Three electrons in a triple well, in one dimension

Three electrons (ħ = m = 1) move in the continuum on the whole line, in the potential v(x) = −4 exp(−(x + 2)²) − 4 exp(−x²) − 4 exp(−(x − 2)²). They have the softened Coulomb repulsion w(r) = 1/√(r² + 0.25). E is the lowest doublet, and E′ the lowest quartet.

Bounds, including those on v and orbital energies, are rounded outwards (lower ones down, upper ones up). Gaps come from the printed numbers.

Cutting the line at ±6 with Neumann conditions can only lower E, and v ≥ −0.001 outside. With one, two or three electrons out there, their repulsion dropped and the rest bounded as below, the energy is at least −6.180 − 0.001 = −6.181, −3.449 − 2 × 0.001 = −3.451 or −3 × 0.001 = −0.003. So a lower bound for |x| < 6 holds on the whole line, up to −6.181.

Inside the cuts, orbitals 1 to 5 have energies of at least −3.449, −3.084, −2.682, −1.539, −0.766. Dropping w gives E ≥ −2 × 3.449 − 3.084 = −9.982.

A preliminary trial state gives E ≤ −8.12. Bazley's inequality w ≥ P[P(w + c)⁻¹P]⁻¹P − c holds for any projection P and shift c > 0. If P keeps the orbital products with energy under the cutoff −8.12 + 3c, all others stay at or above −8.12, and a finite matrix gives the bound. Projected singly, the pairs in the orbitals (1,1,2), even or odd under exchange, would trade means for harmonic means:
pair | number | ⟨w⟩ | 1/⟨1/(w + 0.2)⟩ − 0.2
(1,1) even | 1 | 0.973 | 0.748
(1,2) odd | 1.5 | 0.724 − 0.262 ≈ 0.462 | 0.408
(1,2) even | 0.5 | 0.724 + 0.262 ≈ 0.986 | 0.783
First order is about −9.982 + 0.973 + 1.5 × 0.462 + 0.5 × 0.986 ≈ −7.823. The cutoff −7.52 keeps 15 doublets and gives −8.156. The best trial state's main configurations in the first eight orbitals have these uncertified weights.
orbitals | energy | in that matrix's lowest state | in the best trial state
(1,1,2) | −2 × 3.449 − 3.084 = −9.982 | 0.7948 | 0.7764
(1,2,3) | −3.449 − 3.084 − 2.682 = −9.215 | 0.1635 | 0.1670
(2,3,3) | −3.084 − 2 × 2.682 = −8.448 | 0.0253 | 0.0303
(1,1,4) | −2 × 3.449 − 1.539 = −8.437 | 0.0136 | 0.0158
(1,3,4) | −3.449 − 2.682 − 1.539 = −7.670 | 0.0027 | 0.0033
(1,2,5) | −3.449 − 3.084 − 0.766 = −7.299 | left out | 0.0028
(3,3,4) | −2 × 2.682 − 1.539 = −6.903 | left out | 0.0012
all others | – | 0.0001 | 0.0032

Rayleigh–Ritz with walls at ±6 gives upper bounds, and gaps are relative to w's effect, 1.86.
c | cutoff | Neumann states | lower | upper | gap | time
0.2 | −7.52 | 15 | −8.156 | −8.103 | 2.8% | 30 ms
0.7 | −6.02 | 42 | −8.136 | −8.122 | 0.75% | 30 ms
1.5 | −3.62 | 131 | −8.1292 | −8.1250 | 0.23% | 40 ms
3 | 0.88 | 506 | −8.12685 | −8.12595 | 0.048% | 0.12 s
5 | 6.88 | 1318 | −8.12637 | −8.12612 | 0.013% | 0.81 s
So −8.12637 ≤ E ≤ −8.12612. Removing electrons in turn (the least spin is lowest, by Lieb–Mattis) leaves two electrons in [−6.17907, −6.17906], costing 1.94705 to 1.94731, then one electron in [−3.44886, −3.44885], costing 2.73020 to 2.73022.

The same method encloses the other state.
state | bound without w (inside the cuts) | main orbitals and weight | lower | upper | minus E
lowest quartet | −9.215 | (1,2,3), 98% | −7.808896 | −7.808846 | [0.317224, 0.317524]

Other repulsions give:
w | E | E′ − E
0.1/√(r² + 0.25) | [−9.76892, −9.76885] | [0.69977, 0.69985]
0.25/√(r² + 0.25) | [−9.46398, −9.46371] | [0.61003, 0.61033]
0.5/√(r² + 0.25) | [−8.98755, −8.98693] | [0.48716, 0.48785]
1.5/√(r² + 0.25) | [−7.35041, −7.34965] | [0.21183, 0.21278]